A screened interlayer exciton

For layers 1 apart with screening length r₀ = 3, the attraction is modelled as v = ∫₀^∞ e^(−t) dt/√(r² + 1 + 9t²). In excitonic units the relative motion in the continuum plane has H = −½∇² + V, with V = −v. Enclose E, the third level with angular momentum m = 0.

Bounds are rounded outwards (lower ones down, upper ones up), and coefficients so as to lower each tangent and raise the parabola. Gaps and percentages come from the printed numbers.

Near 0, v ≈ 0.4943, and far out v ≈ 1/r − 9.5/r³. Since V ≥ −1/r, the Coulomb level with two nodes, n = 5/2, gives E ≥ −1²/(2·2.5²) = −2/25. V is convex in 1/r, so it lies above its tangent at r = 7.8, −0.0162 − 0.783/r. Hence E ≥ −0.0162 − 0.783²/(2·2.5²) ≥ −0.0653. V is concave in r², so it lies below the parabola −0.0565 + 0.00002742r² that touches at r = 26. Its frequency is ω = √0.00005484, so E ≤ −0.0565 + 5ω ≤ −0.01947.

Some values, each from the unrounded v:
r | r·v | V | tangent | parabola
0.5 | 0.233 | −0.466 | −1.58 | −0.0565
2 | 0.616 | −0.308 | −0.408 | −0.0564
4 | 0.794 | −0.199 | −0.212 | −0.0561
8 | 0.912 | −0.114 | −0.114 | −0.0547
10 | 0.936 | −0.0936 | −0.0945 | −0.0538
20 | 0.979 | −0.0490 | −0.0554 | −0.0455
30 | 0.990 | −0.0330 | −0.0423 | −0.0318
40 | 0.994 | −0.0249 | −0.0358 | −0.0126
80 | 0.999 | −0.0125 | −0.0260 | 0.119

Temple's E ≥ ⟨H⟩ − variance/(ρ − ⟨H⟩) needs a floor ρ under all but three levels of m = 0. The tangent at r = 13, with n = 7/2, gives −0.00527 − 0.8891²/(2·3.5²) ≥ −0.03754. Counting nodes in a staircase below V gives ρ = −0.0265.

Lehmann's and Ritz's bounds from (1 + αr)exp(−αr), with a geometric sequence of α chosen afresh in each row. The moments (uncertified) are Ritz's, and the variance is that of the mixture with the highest Temple bound. Gaps are relative to the binding at the best upper bound.
functions | first α | ratio | ⟨r⟩ | ⟨v⟩ | variance | lower | upper | gap/binding | seconds, given the α
3 | 0.2 | 1.3 | 19.5 | 0.0629 | 3.6e-5 | −0.0447 | −0.0423 | 0.056 | 0.06
4 | 0.2 | 1.5 | 17.5 | 0.0720 | 3.3e-6 | −0.04330 | −0.04309 | 0.0049 | 0.03
5 | 0.2 | 1.5 | 17.5 | 0.0721 | 3.0e-6 | −0.04328 | −0.04309 | 0.0044 | 0.03
7 | 0.2 | 1.3 | 17.0 | 0.0737 | 6.2e-7 | −0.043166 | −0.043154 | 2.8e-4 | 0.04
10 | 0.2 | 1.2 | 17.0 | 0.0737 | 7.0e-9 | −0.04315982 | −0.04315946 | 8.3e-6 | 0.05
14 | 0.2 | 1.2 | 17.0 | 0.0737 | 2.2e-10 | −0.043159481 | −0.043159469 | 2.8e-7 | 0.07

So −0.043159481 ≤ E ≤ −0.043159469. Half of the variance comes from r < 1.8 with three functions, and from r < 5.8 with 14. Relative to the binding energy, the earlier lower bounds fall short of the best upper one by 85% (Coulomb) and 51% (tangent).

Varying r₀:
r₀ | tangent | parabola | lower | upper
1.05 | −0.0752 | −0.01987 | −0.050559 | −0.050555
2.1 | −0.0697 | −0.01969 | −0.046181 | −0.046178
3 | −0.0653 | −0.01947 | −0.043160 | −0.043159
4.2 | −0.0601 | −0.01909 | −0.039898 | −0.039896
8.4 | −0.04771 | −0.01764 | −0.032339 | −0.032337